Spin-3/2 Ising model on the stuffed honeycomb lattice, with J₁, J₁′ and D

The infinite stuffed honeycomb lattice consists of the integer points (x, y), of type A where x − y is divisible by 3 and B elsewhere, with metric R² = x² + xy + y². Each site has a doubled spin S = ±1 or ±3, and H = Σ J SᵢSⱼ + Σ D Sᵢ², counting each pair once, with couplings labelled by symmetry class.

class | R² | example | pairs per site
1 | 1 | (0,0) to (1,0), A–B | 2
1′ | 1 | (1,0) to (0,1), B–B | 1

Bound the ground-state energy per site, E₀, for (J₁, J₁′, D) = (−4, 3, 3), (6, 5, 4), (−1, 1, 1) and (−12, 13, −2).

With spatial averages Q = ⟨S²⟩ and C = ⟨SᵢSⱼ⟩, the energy per site is E = 2J₁C₁ + J₁′C₁′ + (1/3)DQ_A + (2/3)DQ_B. An inequality that holds in every state of a small cluster can be averaged over all the cluster's symmetry images. That makes it a linear constraint on these moments in any configuration, periodic or not. Below, a, b, c, … are the values on a cluster's sites, in order, and brackets give the classes of their pairs. Each step adds a constraint that the last optimum violates, and minimizes E again. The steps were picked from a wider search, with the final certificate known.

For (−4, 3, 3), E = Q_A + 2Q_B − 8C₁ + 3C₁′. Term by term, E ≥ −96 at the moments (Q_A, Q_B, C₁, C₁′) = (1, 1, 9, −9).
On the pair a (0,0), b (1,0) [types AB; in class 1], L₁ = ⟨(a−b)²⟩ = Q_A + Q_B − 2C₁ ≥ 0. It was −16 at the last optimum; now linear programming gives E ≥ −72 at (9, 9, 9, −9).
On the equilateral triangle a (0,0), b (1,0), c (0,1) [types ABB; ab, ac in class 1; bc in 1′], ⟨(2b+2c−3a)²⟩ = 9Q_A + 8Q_B − 24C₁ + 8C₁′ ≥ 1, as the sum is odd, so L₂ = −1 + 9Q_A + 8Q_B − 24C₁ + 8C₁′ ≥ 0. It was −136; now E ≥ −80/3 at (9, 9, 10/3, −9).
On the sites of L₂, (b+c−a)² ≥ 1 gives L₃ = −1 + Q_A + 2Q_B − 4C₁ + 2C₁′ ≥ 0. It was −16/3; now E ≥ −24 at (9, 9, 6, −1).
On the sites of L₂, −ab − ac + bc ≥ −9 in all 4³ states, so L₄ = 9 − 2C₁ + C₁′ ≥ 0. It was −4; now E ≥ −20 at (9, 5, 6, 3).
The certificate is E + 20 = (1/4)L₂ + L₄ + (5/4)(9 − Q_A), in which no term is negative. From above, a search of periodic cells suggests S = −1 where x − y ≡ 1 mod 3; otherwise S = −3 (3-site cell). Per cell SᵢSⱼ sums to 36 over 6 and 9 over 3 pairs, which matches the optimum, so E₀ = −20.
Relative to the ordering energy (a uniformly random configuration’s energy minus this one’s), 15 + 20 = 35, the gap went 217%, 149%, 19%, 11%, 0, and dropping one constraint reopens it to 5.7% (L₂) or 11% (L₄). For general couplings the multipliers are (−J₁ − J₁′)/4 on L₂, (3J₁ + 3J₁′ + D)/3 on L₃, (3J₁′ − 2D)/3 on L₄ and (−5J₁ − 5J₁′)/4 on (9 − Q_A). Varying J₁′ alone, the proof holds for 3 ≤ J₁′ ≤ 4. Above 4 the structure is beaten by S = −3 where x − y ≡ 2 mod 3; S = +3 for 1; otherwise S = −1 (3-site cell), with moments (1, 9, 0, −9).

For (6, 5, 4), E = (4/3)Q_A + (8/3)Q_B + 12C₁ + 5C₁′. With L₁ to L₄, E ≥ −149 at (1, 1, −9, −9).
On the sites of L₁, L₅ = ⟨(a+b)²⟩ = Q_A + Q_B + 2C₁ ≥ 0. It was −16; now E ≥ −117 at (9, 9, −9, −9).
On the sites of L₂, (a+b+c)² ≥ 1 gives L₆ = −1 + Q_A + 2Q_B + 4C₁ + 2C₁′ ≥ 0. It was −28; now E ≥ −47 at (9, 9, −9, 5).
On the sites of L₂, (3a+2b+2c)² ≥ 1 gives L₇ = −1 + 9Q_A + 8Q_B + 24C₁ + 8C₁′ ≥ 0. It was −24; now E ≥ −41 at (9, 9, −6, −1).
On the sites of L₂, ab + ac + bc ≥ −9 in all 4³ states, so L₈ = 9 + 2C₁ + C₁′ ≥ 0. It was −4; now E ≥ −95/3 at (9, 5, −6, 3).
The certificate is E + 95/3 = (1/3)L₆ + (1/4)L₇ + (7/3)L₈ + (5/4)(9 − Q_A). Take S = −3 where x − y ≡ 2 mod 3; S = +3 for 0; otherwise S = −1 (3-site cell). Per cell SᵢSⱼ sums to −36 over 6 and 9 over 3 pairs, which matches the optimum, so E₀ = −95/3.
Relative to the ordering energy, 20 + 95/3 = 155/3, the gap went 227%, 165%, 30%, 18%, 0, and dropping one constraint reopens it to 5.2% (L₆), 3.9% (L₇) or 18% (L₈). As C₁′ = 3 + L₆ − (1/4)L₇ + L₈ − (5/4)(9 − Q_A), any configuration within ε of E₀ has 3 − ε ≤ C₁′ ≤ 3 + 3ε.

For (−1, 1, 1), E = (1/3)Q_A + (2/3)Q_B − 2C₁ + C₁′. With L₁ to L₈, E ≥ −8/3 at (1, 9, 1, −7).
The certificate is E + 8/3 = (1/3)L₃ + (1/3)L₄. Take S = −3 where x − y ≡ 2 mod 3; S = +3 for 1; otherwise S = −1 (3-site cell). Per cell SᵢSⱼ sums to 0 over 6 and −27 over 3 pairs, and the moments are (1, 9, 0, −9), so E₀ = −8/3.
Relative to the ordering energy, 5 + 8/3 = 23/3, dropping one constraint reopens the gap to 38% (L₃) or 17% (L₄). In this structure (0,0) and its periodic copies can each change at no cost, and no two share a term, so the residual entropy is at least (1/3) ln 2 per site.

For (−12, 13, −2), E = −(2/3)Q_A − (4/3)Q_B − 24C₁ + 13C₁′. With L₁ to L₈, E ≥ −135 at (9, 9, 0, −9).
The certificate is E + 135 = 12L₄ + (2/3)(9 − Q_A) + (4/3)(9 − Q_B) + (9 + C₁′). Take S = −3 where x − y ≡ 2 mod 3; otherwise S = +3 (3-site cell). Per cell SᵢSⱼ sums to 0 over 6 and −27 over 3 pairs, which matches the optimum, so E₀ = −135.
Relative to the ordering energy, −10 + 135 = 125, dropping one constraint reopens the gap to 38% (L₄). In this structure (0,0) and its periodic copies can each change at no cost, and no two share a term, so the residual entropy is at least (1/3) ln 2 per site.

The searches whose results were kept took 0.2 s.